Excited levels of a Cornell potential with a Gaussian contact term for bottomonium, bounded by tangent power laws

In the continuum in three dimensions, H = −0.2∇² + V(r), in GeV and GeV⁻¹, for two quarks of mass 5, with V(r) = −0.5/r + 0.18r + 0.2e^(−r²). A level (n,ℓ) has n radial nodes and angular momentum ℓ. Bound (0,5), (1,4), (2,2), (3,1), (2,3), (1,5), (3,4), (6,0) and (0,20), with errors relative to each level's kinetic energy.

Bounds are rounded outwards (lower ones down, upper ones up). Errors and gaps come from the printed numbers.

Here V′ = 0.5/r² + 0.18 − 0.4r e^(−r²) is positive, and V″ = 0.4(2r² − 1)e^(−r²) − 1/r³. If V is a convex function of h(r), each tangent c + a h lies below V and bounds every level from below, by min–max. Concavity gives upper bounds. Any contact radius t is valid. The tables round the best t, and give the tangent's a and c, the level in the potential a h, and the bound that results. Errors are measured from the middle of the node count's intervals, in the last table.

For h = r², rV″ − V′ = −1.5/r² − 0.18 + 0.8r³e^(−r²) is negative, so V is concave in h. Then a = 0.25/t³ + 0.09/t − 0.2e^(−t²) and c = 0.03(3t² − 25)/t + 0.2(1 + t²)e^(−t²). The oscillator gives E ≤ c + M√(0.2a), with M = 4n + 2ℓ + 3. This is best where t³V′ = 0.5t + 0.18t³ − 0.4t⁴e^(−t²) equals 0.1M².
level | M | t | a | c | level of a h | upper | error
(0,5) | 13 | 4.3 | 0.024075 | 0.2126 | 0.9021 | 1.115 | 5.5%
(1,4) | 15 | 4.8 | 0.021011 | 0.2758 | 0.9724 | 1.249 | 14%
(2,2) | 15 | 4.8 | 0.021011 | 0.2758 | 0.9724 | 1.249 | 23%
(3,1) | 17 | 5.3 | 0.0186604 | 0.33549 | 1.03854 | 1.375 | 28%
(2,3) | 17 | 5.3 | 0.0186604 | 0.33549 | 1.03854 | 1.375 | 20%
(1,5) | 17 | 5.3 | 0.0186604 | 0.33549 | 1.03854 | 1.375 | 12%
(3,4) | 23 | 6.5 | 0.014756 | 0.4696 | 1.2495 | 1.720 | 19%
(6,0) | 27 | 7.3 | 0.012971 | 0.5543 | 1.3752 | 1.930 | 30%
(0,20) | 43 | 10 | 0.0092500 | 0.8250 | 1.8495 | 2.675 | 1.4%

For h = −1/r^(3/2), rV″ + 5V′/2 = 0.25/r² + 0.45 + (0.8r³ − 1.4r)e^(−r²) is positive, so V is convex in h. Then a = √t (25 + 9t² − 20t³e^(−t²))/75 and c = (9t² − 5)/(30t) − (4t² − 3)e^(−t²)/15. By scaling, E ≥ c + 0.2ε(5a)⁴, where ε is a node-count bound for −∇² − 1/r^(3/2).
level | ε | t | a | c | level of a h | lower | error
(0,5) | −0.0000026274 | 4 | 4.507 | 1.1583 | −0.1355 | 1.022 | 15%
(1,4) | −0.0000036803 | 3.9 | 4.263 | 1.1273 | −0.1519 | 0.975 | 44%
(2,2) | −0.00002039 | 3.1 | 2.616 | 0.8761 | −0.1194 | 0.756 | 81%
(3,1) | −0.00003862 | 2.9 | 2.2838 | 0.8121 | −0.1313 | 0.680 | 108%
(2,3) | −0.0000054596 | 3.7 | 3.8011 | 1.0650 | −0.1425 | 0.922 | 70%
(1,5) | −0.0000013525 | 4.4 | 5.572 | 1.2821 | −0.1630 | 1.119 | 38%
(3,4) | −0.0000010267 | 4.5 | 5.862 | 1.3130 | −0.1515 | 1.161 | 74%
(6,0) | −0.00001383 | 3.3 | 2.9791 | 0.9394 | −0.1362 | 0.803 | 137%
(0,20) | −0.0000000012827 | 9.8 | 37.122 | 2.9230 | −0.3045 | 2.618 | 4.8%

For h = r, V″ = 0.4(2r² − 1)e^(−r²) − 1/r³ is negative, so V is concave in h. Then a = 0.5/t² + 0.18 − 0.4t e^(−t²) and c = 0.2(1 + 2t²)e^(−t²) − 1/t. By scaling, E ≤ c + 0.2ε(5a)^(2/3), where ε is a node-count bound for −∇² + r.
level | ε | t | a | c | level of a h | upper | error
(0,5) | 6.4931 | 4.3 | 0.207042 | −0.23256 | 1.32893 | 1.0964 | 1.3%
(1,4) | 6.9993 | 4.6 | 0.20363 | −0.2174 | 1.4167 | 1.200 | 3.6%
(2,2) | 6.8689 | 4.5 | 0.20469 | −0.2222 | 1.3952 | 1.173 | 7.1%
(3,1) | 7.4057 | 4.9 | 0.20082 | −0.2041 | 1.4852 | 1.282 | 9.6%
(2,3) | 7.5047 | 5 | 0.20000 | −0.2000 | 1.5009 | 1.301 | 5.2%
(1,5) | 7.637 | 5.1 | 0.19922 | −0.1961 | 1.5234 | 1.328 | 2.7%
(3,4) | 9.1684 | 6.2 | 0.19301 | −0.1613 | 1.7907 | 1.630 | 3.9%
(6,0) | 10.041 | 6.8 | 0.19081 | −0.1471 | 1.9462 | 1.800 | 11%
(0,20) | 14.553 | 10 | 0.1850000 | −0.100000 | 2.763187 | 2.66319 | 0.094%

A validated node count gives the true levels. They are shown with the gap between the best bounds above, the uncertified kinetic energy and mean radius, and the local power 1 + rV″/V′ there:
level | E between | envelope gap | ⟨T⟩ | ⟨r⟩ | power
(0,5) | 1.09057 and 1.09058 | 17% | 0.445 | 4.27 | 0.74
(1,4) | 1.1827 and 1.1828 | 47% | 0.477 | 4.62 | 0.77
(2,2) | 1.1395 and 1.1396 | 88% | 0.473 | 4.51 | 0.76
(3,1) | 1.2330 and 1.2331 | 118% | 0.511 | 4.86 | 0.79
(2,3) | 1.2748 and 1.2749 | 75% | 0.507 | 4.97 | 0.80
(1,5) | 1.3143 and 1.3144 | 41% | 0.512 | 5.08 | 0.81
(3,4) | 1.6062 and 1.6063 | 78% | 0.604 | 6.15 | 0.86
(6,0) | 1.7290 and 1.7291 | 148% | 0.674 | 6.68 | 0.88
(0,20) | 2.662321 and 2.662322 | 4.9% | 0.921 | 9.95 | 0.95

Of the eight steps between these levels in order of energy, the envelopes prove (6,0) < (0,20). Concavity in r² itself (Baumgartner–Grosse–Martin) puts (2,2) below (1,4), (3,1) below (2,3) and (2,3) below (1,5), in fact by 0.043, 0.042 and 0.040.